Two-dimensional H⁻ in a trap, odd under reflection: a moment bootstrap for the energy, and which identities to add

Electrons 1 and 2 move in the xy plane around a fixed nucleus of charge 1. Their distances from it are a and b, and from each other u, and ∇ acts on the coordinates of both. A harmonic trap of frequency 0.2 pulls both towards the nucleus. E is the lowest level with orbital angular momentum 0 whose spatial wave function is odd under y → −y. In atomic units
  H = −∇²/2 + V, with V = −1/a − 1/b + 1/u + a²/50 + b²/50.
A large variational calculation gives E ≈ 0.190440 (computed). The task is to prove a lower bound without a basis set.

Use Hylleraas's coordinates s = a + b, t = a − b and u. Let p = ab, and let c = (a² + b² − u²)/(2ab) be the cosine of the angle at the nucleus. So V = 1/u − s/p + s²/100 + t²/100, and the configurations are |t| ≤ u ≤ s. The Cartesian coordinates x₁, y₁, x₂, y₂ are measured from the nucleus. The lowest state is unique and has no nodes beyond those that its symmetry forces, so it is χ times a function of s, t and u that is even in t, where χ = x₁y₂ − y₁x₂. As ∇²χ = 0, ∇²(χf) = χΔf, where Δf = ∇²f + 2∇χ·∇f/χ. Then
  |∇s|² = 2, |∇t|² = 2, |∇u|² = 2, ∇s·∇t = 0, ∇s·∇u = s(1 − c)/u, ∇t·∇u = t(1 + c)/u, Δs = 3s/p, Δt = −3t/p, Δu = 6/u.

Let ψ be the lowest state, ⟨X⟩ the mean of X with weight |ψ|², and g = ∇ ln(ψ/χ). For any function f, ⟨f(H − E)⟩ = 0, which after integrating by parts reads
  ⟨f|g|²/2 + f(V − E) − Δf/4⟩ = 0.
For any vector field Y, integrating by parts gives
  ⟨Y·g + div Y/2⟩ = 0,
where div includes the weight |χ|², so that div(h∇v) = ∇h·∇v + hΔv. Here Y and ∇f must stay bounded near the charges, have no jumps, and grow at most like a power, so that no boundary term is left. The bootstrap keeps a few of these identities, forgets that they come from a wave function, and allows any probability distribution of the configuration and of g that satisfies them. The bound is the lowest energy of any allowed distribution. An identity that this distribution already satisfies can't improve it alone. One that it violates may not either, if other distributions tie with it. To prove a bound, add the identities with multipliers, so that f and Y become sums, and κ multiplies the virial theorem, ⟨|g|²/2 − V′/2⟩ = 0, where V′ is the derivative of V with respect to a dilation, which multiplies each term by its degree in length. Completing the square in g gives
  ⟨f(V − E) − κV′/2 − Δf/4 + div Y/2 − |Y|²/(2(f + κ))⟩ ≤ 0, provided that f ≥ 0 and f + κ ≥ 0.
So if the function in these brackets is nowhere negative with E₀ in place of E, then (E − E₀)⟨f⟩ ≥ 0, and E ≥ E₀. “Proved” means that this was verified rigorously for all configurations by Bernstein subdivision. Proved bounds are rounded down, and the gaps and their percentages come from the bounds and E as printed. Limits are for ε → 0⁺, and a vanishing probability can still add to a mean that is large there. The distributions are rounded, so they meet even the kept identities only to within about 3% of their terms.

Each round scans a list of 25 simple identities for single additions, taking each f with its matching Y. It also looks for groups, by adding all the identities up to some degree and, if they gain, dropping the least useful in turn. It sets aside additions that gain too little, are numerically doubtful, or would bring more than 8 new identities or 20 in all. Of the rest it keeps the one with the largest estimate of ln(old gap/new gap)/(n + 1), even if another has a better bound. Here n is the number of identities added, and the gap is to the computed E. Any other additions shown are picked afterwards, and only if their bounds are worse and don't nearly tie. The tests on the distributions also come afterwards, and play no part in the choice.

Start with (1) and (2):
  (1) f = 1: ⟨|g|²⟩/2 + ⟨1/u⟩ − ⟨s/p⟩ + ⟨s²⟩/100 + ⟨t²⟩/100 − E = 0.
  (2) Y = ∇s: ⟨∇s·g⟩ + 3⟨s/p⟩/2 = 0.
With f = 1 and Y = 0.7∇s, E ≥ −0.04 is proved, which leaves a gap of 0.23 to the computed E.
The allowed distribution with the lowest energy is about this one (computed), which no wave function has:
  probability 1 at s = 4.1, t = 0, u = 4.1 (in line on opposite sides of the nucleus), with g = −0.7∇s

Round 1. Some of the candidate identities, tested on this distribution with E = −0.04:
  (3) Y = s∇u: ⟨s∇u·g⟩ + ⟨s(7 − c)/u⟩/2 = 0.
    Here the left side is −5.74 + 4.00 ≈ −1.74.
  (4) Y = u∇u: ⟨u∇u·g⟩ + 4 = 0.
    Here the left side is −5.74 + 4.00 ≈ −1.74.
  (5) f = s: ⟨s|g|²⟩/2 + ⟨s/u⟩ − 3⟨s/p⟩/4 − ⟨s²/p⟩ + ⟨s³⟩/100 + ⟨st²⟩/100 − E⟨s⟩ = 0.
    Here the left side is 2.01 + 1.00 − 0.73 − 4.00 + 0.69 + 0 + 0.16 ≈ −0.87.
  (6) Y = s∇s: ⟨s∇s·g⟩ + 1 + 3⟨s²/p⟩/2 = 0.
    Here the left side is −5.74 + 1.00 + 6.00 ≈ 1.26.
  (7) Y = ∇u: ⟨∇u·g⟩ + 3⟨1/u⟩ = 0.
    Here the left side is −1.40 + 0.73 ≈ −0.67.
  (8) Y = t∇t: ⟨t∇t·g⟩ + 1 − 3⟨t²/p⟩/2 = 0.
    Here the left side is 0 + 1.00 + 0 ≈ 1.00.
  (9) The virial theorem, from ⟨[H, G]⟩ = 0 for the generator G of dilations: ⟨|g|²⟩/2 + ⟨1/u⟩/2 − ⟨s/p⟩/2 − ⟨s²⟩/100 − ⟨t²⟩/100 = 0.
    Here the left side is 0.490 + 0.122 − 0.488 − 0.168 + 0 ≈ −0.044.
Adding identities to those kept so far would give (computed):
  (3): no gain (meaning under about 1% of what is left to gain)
  (4): E ≥ 0.021
  (5) and (6): E ≥ −0.007
  (6), (7) and (8): E ≥ 0.127
  (9): no gain
Keep (6), (7) and (8). Leaving one of them out would give, for example (computed):
  (6) and (7) alone: E ≥ 0.095
  (7) and (8) alone: E ≥ 0.059
With f = 1 and Y = (0.67 + 0.044s)∇s + 0.04t∇t − 0.12∇u, E ≥ 0.125 is proved, which leaves a gap of 0.065.
The allowed distribution with the lowest energy is about this one (computed), which no wave function has:
  probability 0.76 at s = 5.1, t = 0, u = 3.9 (100° apart as seen from the nucleus), with g = −0.894∇s + 0.12∇u
  probability 0.24 at s = 4.44, t = 2.84, u = 2.84 (in line on the same side of the nucleus), with g = −0.865∇s − 0.11∇t + 0.12∇u
  probability 0.06ε² at s = ε + ε², t = ε, u = ε (both at the nucleus, in line on the same side of the nucleus), with g = −0.67∇s + 0.12∇u

Round 2. Some of the candidate identities, tested on this distribution with E = 0.125:
  (10) Y = u∇s: ⟨u∇s·g⟩ + ⟨s(1 − c)/u⟩/2 + 3⟨su/p⟩/2 = 0.
    Here the left side is −5.93 + 0.58 + 5.05 ≈ −0.30.
  (4) as above.
    Here the left side is −3.33 + 4.00 ≈ 0.67.
  (3) as above.
    Here the left side is −4.35 + 4.69 ≈ 0.34.
  (9) as above.
    Here the left side is 0.673 + 0.140 − 0.541 − 0.245 − 0.019 ≈ 0.008.
Adding identities to those kept so far would give (computed):
  (10): E ≥ 0.130
  (3): E ≥ 0.131
  (9): no gain
  (3), (4) and (10): E ≥ 0.148
Keep (3), (4) and (10). Leaving one of them out would give, for example (computed):
  (4) and (10) alone: E ≥ 0.140
  (3) and (10) alone: E ≥ 0.140
With f = 1 and Y = (0.668 + 0.07s − 0.04u)∇s + 0.03t∇t + (−0.275 + 0.02s + 0.016u)∇u, E ≥ 0.147 is proved, which leaves a gap of 0.043.
The allowed distribution with the lowest energy is about this one (computed), which no wave function has:
  probability 0.42 at s = 5.8, t = 0.03, u = 3.35 (71° apart as seen from the nucleus), with g = −0.94∇s − 0.0009∇t + 0.11∇u
  probability 0.39 at s = 5.1, t = 0, u = 5.1 (in line on opposite sides of the nucleus), with g = −0.821∇s + 0.091∇u
  probability 0.19 at s = 3.1, t = 2.06, u = 2.06 (in line on the same side of the nucleus), with g = −0.803∇s − 0.062∇t + 0.18∇u
  probability 0.013ε at s = 2 + ε, t = 2, u = 2 (electron 2 at the nucleus, in line on the same side of the nucleus), with g = −0.728∇s − 0.06∇t + 0.2∇u
  probability 0.0045ε at s = 8 + ε, t = 8, u = 8 (electron 2 at the nucleus, in line on the same side of the nucleus), with g = −0.908∇s − 0.24∇t − 0.013∇u

Round 3. Some of the candidate identities, tested on this distribution with E = 0.147:
  (5) as above.
    Here the left side is 3.34 + 1.40 − 0.80 − 4.73 + 1.39 + 0.03 − 0.74 ≈ −0.11.
  (11) f = t²: ⟨t²|g|²⟩/2 − 1 + ⟨t²/u⟩ + 3⟨t²/p⟩/2 − ⟨st²/p⟩ + ⟨s²t²⟩/100 + ⟨t⁴⟩/100 − E⟨t²⟩ = 0.
    Here the left side is 0.53 − 1.00 + 0.39 + 1.09 − 2.54 + 0.08 + 0.03 − 0.12 ≈ −1.54.
  (12) Y = t²∇s: ⟨t²∇s·g⟩ + 3⟨st²/p⟩/2 = 0.
    Here the left side is −1.30 + 3.81 ≈ 2.51.
  (13) f = s²: ⟨s²|g|²⟩/2 − 1 + ⟨s²/u⟩ − 3⟨s²/p⟩/2 − ⟨s³/p⟩ + ⟨s⁴⟩/100 + ⟨s²t²⟩/100 − E⟨s²⟩ = 0.
    Here the left side is 17.6 − 1.0 + 7.1 − 7.1 − 22.6 + 7.6 + 0.08 − 3.8 ≈ −2.1.
  (14) Y = s²∇s: ⟨s²∇s·g⟩ + 2⟨s⟩ + 3⟨s³/p⟩/2 = 0.
    Here the left side is −42.5 + 10.0 + 33.9 ≈ 1.4.
  (9) as above.
    Here the left side is 0.659 + 0.147 − 0.535 − 0.261 − 0.008 ≈ 0.002.
  (15) f = u: ⟨u|g|²⟩/2 − 3⟨1/u⟩/2 + 1 − ⟨su/p⟩ + ⟨s²u⟩/100 + ⟨t²u⟩/100 − E⟨u⟩ = 0.
    Here the left side is 2.41 − 0.44 + 1.00 − 3.56 + 1.03 + 0.02 − 0.56 ≈ −0.10.
Adding identities to those kept so far would give (computed):
  (5): no gain
  (11) and (12): E ≥ 0.164
  (13) and (14): E ≥ 0.149
  (9): no gain
  (15): no gain
Keep (11) and (12). Leaving one of them out would give, for example (computed):
  (11) alone: no gain
With f = 1 + 0.014t² and Y = (0.679 + 0.071s − 0.05u + 0.02t²)∇s + 0.055t∇t + (−0.315 + 0.034s + 0.01u)∇u, E ≥ 0.163 is proved, which leaves a gap of 0.027.
The allowed distribution with the lowest energy is about this one (computed), which no wave function has:
  probability 0.425 at s = 5.71, t = 1.57, u = 3.45 (68° apart as seen from the nucleus), with g = −0.929∇s − 0.083∇t + 0.083∇u
  probability 0.42 at s = 4.85, t = 1.13, u = 4.85 (in line on opposite sides of the nucleus), with g = −0.792∇s − 0.061∇t + 0.1∇u
  probability 0.086 at s = 2.21, t = 1.46, u = 1.46 (in line on the same side of the nucleus), with g = −0.782∇s − 0.078∇t + 0.22∇u
  probability 0.069 at s = 3.82, t = 2.04, u = 2.04 (in line on the same side of the nucleus), with g = −0.88∇s − 0.11∇t + 0.16∇u

Round 4. Some of the candidate identities, tested on this distribution with E = 0.163:
  (9) as above.
    Here the left side is 0.647 + 0.151 − 0.533 − 0.252 − 0.021 ≈ −0.008.
  (5) as above.
    Here the left side is 3.23 + 1.38 − 0.80 − 4.61 + 1.32 + 0.10 − 0.80 ≈ −0.18.
  (16) Y = u²∇s: ⟨u²∇s·g⟩ + ⟨s(1 − c)⟩ + 3⟨su²/p⟩/2 = 0.
    Here the left side is −23.4 + 5.6 + 20.2 ≈ 2.4.
  (17) Y = u²∇u: ⟨u²∇u·g⟩ + 5⟨u⟩ = 0.
    Here the left side is −17.9 + 18.8 ≈ 0.9.
  (18) Y = t²∇u: ⟨t²∇u·g⟩ + ⟨t²(4 + c)/u⟩ = 0.
    Here the left side is −1.55 + 2.99 ≈ 1.44.
  (19) Y = st∇t: ⟨st∇t·g⟩ + ⟨s⟩ − 3⟨st²/p⟩/2 = 0.
    Here the left side is −0.58 + 4.92 − 3.41 ≈ 0.93.
  (14) as above.
    Here the left side is −40.7 + 9.8 + 32.9 ≈ 2.0.
Adding identities to those kept so far would give (computed):
  (9): no gain
  (5): no gain
  (5), (9), (14), (16), (17), (18) and (19): E ≥ 0.1845
Keep (5), (9), (14), (16), (17), (18) and (19). Leaving one of them out would give, for example (computed):
  (5), (14), (16), (17), (18) and (19) alone: E ≥ 0.1819
  (5), (9), (16), (17), (18) and (19) alone: E ≥ 0.1799
With f = 1 + 0.5s + 0.026t², Y = (1.2133 + 0.2524s − 0.094u + 0.04s² + 0.017t² + 0.023u²)∇s + (0.05st − 0.059t)∇t + (−0.3977 − 0.13s + 0.195u + 0.025t² − 0.018u²)∇u and κ = 0.4, E ≥ 0.1843 is proved, which leaves a gap of 0.0061.
One more round was tried, but did not end in a better proved bound.

With 17 identities, the gap is 2.7% of the first one.